Lower bounds from smaller clusters, for charges (+2, +1, −1, −1, −1) of masses (3, 3, 1.5, 1.5, 1) in a plane

Five point charges move in a continuous plane, with H = Σ pᵢ²/2mᵢ + Σᵢ<ⱼ qᵢqⱼ/rᵢⱼ and ħ = 1. Particles 1 to 5 have charges +2, +1, −1, −1, −1 and masses 3, 3, 1.5, 1.5, 1. E is the bottom of the spectrum, at zero total momentum, with identical particles symmetric in space. Labels such as 13 name groups of particles. Bound E by splitting H.

Bounds are rounded outwards (lower ones down, upper ones up). Gaps, and percentages of them, come from the printed numbers.

If H is split into pieces, E is at least the sum of their ground energies. An attraction −g/r with kinetic energy νk²/2, where the momentum k is conjugate to the separation, has the ground energy −2g²/ν. An isolated pair has ν = 1/mᵢ + 1/mⱼ:
attracting pairs | g | ν | energy alone
13, 14 | 2 | 1 | −8
15 | 2 | 4/3 | −6
23, 24 | 1 | 1 | −2
25 | 1 | 4/3 | −1.5

Drop the repulsions (12, 34, 35, 45) and divide each particle's kinetic energy equally among its attractions. Rounded down, the pairs get ν₁₃ = ν₁₄ = ν₂₃ = ν₂₄ = 4/9; ν₁₅ = ν₂₅ = 11/18, so E ≥ −2[2 × 4/(4/9) + 4/(11/18) + 2 × 1/(4/9) + 1/(11/18)] ≥ −61.364. Better, particle 1 gives 0.5 to 13 and 0.5 to 14; 2 gives 0.5 to 23 and 0.5 to 24; 3 gives 0.75 to 13 and 0.25 to 23; 4 gives 0.75 to 14 and 0.25 to 24; 5 gives 0.67 to 15 and 0.33 to 25. Then ν₁₃ = ν₁₄ = 2/3; ν₁₅ = 0.67; ν₂₃ = ν₂₄ = 1/3; ν₂₅ = 0.33, and E ≥ −2[2 × 4/(2/3) + 4/0.67 + 2 × 1/(1/3) + 1/0.33] ≥ −54.001.

At zero total momentum p₁ can be eliminated, and any combination Σcₙpₙ with cⱼ − cᵢ = 1 (and c₁ = 0) is conjugate to the separation of i and j. A semidefinite program picks
k₁₃ = 0.367p₂ + p₃ + 0.215p₄ + 0.227p₅, ν₁₃ = 0.827
k₁₄ = 0.367p₂ + 0.215p₃ + p₄ + 0.227p₅, ν₁₄ = 0.827
k₁₅ = 0.259p₂ + 0.148p₃ + 0.148p₄ + p₅, ν₁₅ = 1.023
k₂₃ = −0.544p₂ + 0.456p₃ − 0.109p₄ − 0.122p₅, ν₂₃ = 0.487
k₂₄ = −0.544p₂ − 0.109p₃ + 0.456p₄ − 0.122p₅, ν₂₄ = 0.487
k₂₅ = −0.391p₂ − 0.076p₃ − 0.076p₄ + 0.609p₅, ν₂₅ = 0.564
To three decimals, Σνk² is 0.666p₂² + 0.998p₃² + 0.998p₄² + 1.332p₅² + 0.666p₂·p₃ + 0.666p₂·p₄ + 0.666p₂·p₅ + 0.666p₃·p₄ + 0.666p₃·p₅ + 0.666p₄·p₅, and twice the kinetic energy is 0.667p₂² + p₃² + p₄² + 1.333p₅² + 0.667p₂·p₃ + 0.667p₂·p₄ + 0.667p₂·p₅ + 0.667p₃·p₄ + 0.667p₃·p₅ + 0.667p₄·p₅. Unrounded, the latter minus the former is positive semidefinite. So E ≥ −2[2 × 4/0.827 + 4/1.023 + 2 × 1/0.487 + 1/0.564] ≥ −38.927.

A triple can also keep part of a repulsion. Each takes a positive part of the kinetic form, which fixes its three ν (rounded here, with their shares of the isolated values; the rest of each is spent in triples that lack that pair). Its energy is at least inf (hφ)/φ for its Hamiltonian h and any φ > 0 (Barta). Here log φ is a polynomial of 255 terms in compactified distances, and Bernstein expansions verify the infimum. With optimized shares:
134: potential −0.8/r₁₃ − 0.8/r₁₄ + 1/r₃₄, with ν₁₃ = 0.3583 (36%), ν₁₄ = 0.3583 (36%), ν₃₄ = 0.1907 (14%). Its pair 13 alone would have −3.572, and the triple is above −3.6666.
135 (and likewise 145): potential −0.6/r₁₃ − 0.76/r₁₅ + 0.84/r₃₅, with ν₁₃ = 0.2735 (27%), ν₁₅ = 0.4234 (32%), ν₃₅ = 0.2003 (12%). Its pair 15 alone would have −2.728, and the triple is above −2.7733.
235 (and likewise 245): potential −0.11/r₂₃ − 0.18/r₂₅ + 0.16/r₃₅, with ν₂₃ = 0.07243 (7.2%), ν₂₅ = 0.14516 (11%), ν₃₅ = 0.02382 (1.4%). Its pair 25 alone would have −0.4464, and the triple is above −0.4561.
123 (and likewise 124): potential −0.6/r₁₃ − 0.89/r₂₃ + 0.78/r₁₂, with ν₁₃ = 0.3460 (35%), ν₂₃ = 0.6245 (62%), ν₁₂ = 0.0866 (13%). Its pair 23 alone would have −2.537, and the triple is above −3.0376, by a smaller φ of 71 terms.
125: potential −0.48/r₁₅ − 0.64/r₂₅ + 0.44/r₁₂, with ν₁₅ = 0.4115 (31%), ν₂₅ = 0.5955 (45%), ν₁₂ = 0.0445 (6.7%). Its pair 25 alone would have −1.376, and the triple is above −1.9914, by a smaller φ of 71 terms.
No attraction goes to 234. So E ≥ −3.6666 − 2 × 2.7733 − 2 × 0.4561 − 2 × 3.0376 − 1.9914 ≥ −18.192.

From above, 300 correlated Gaussians give E ≤ −14.223, in ball arithmetic. Relative to that energy:
pieces | E ≥ | gap | seconds
pairs, equal shares | −61.364 | 331% | –
pairs, tuned shares | −54.001 | 280% | –
pairs, mixed momenta | −38.927 | 174% | 0.03
triples | −18.192 | 28% | 360
Thus −18.192 ≤ E ≤ −14.223, from the row for triples. Triples close 84% of the gap that pairs leave.

The rest is uncertified. The triples' own trial energies add up to −17.327, so up to about 22% of their gap comes from bounding them, and the rest from the splitting. With the repulsions dropped, the best triples would give about −37.1. In the Gaussian state the repulsion is 4.46 (12), 3.27 (34) and 4.90 (35, 45), or 51% of the pairs' gap of 24.704. Each triple's mean in that state exceeds its bound. The last column is the loss, relative to |E|, of the best splitting without that triple and its copies.
triple | mean | excess, over all copies | loss without it
134 | −3.0546 | 0.6120 | 15%
135 (×2) | −2.2797 | 0.9872 | 24%
235 (×2) | −0.1900 | 0.5322 | 1.0%
123 (×2) | −2.3702 | 1.3348 | 31%
125 | −1.4888 | 0.5026 | 2.6%

The relaxations' optimal ⟨1/r⟩, beside the Gaussian state's:
pairs | coupling | pairs' optimum | triples' optimum | Gaussians
12 | +2 | dropped | 2.2 | 2.23
13, 14 | −2 | 9.67 | 5.8 | 6.22
15 | −2 | 7.82 | 4.5 | 3.75
23, 24 | −1 | 8.21 | 4.3 | 2.93
25 | −1 | 7.09 | 3.8 | 2.84
34 | +1 | dropped | 2.0 | 3.27
35, 45 | +1 | dropped | 1.7 | 2.45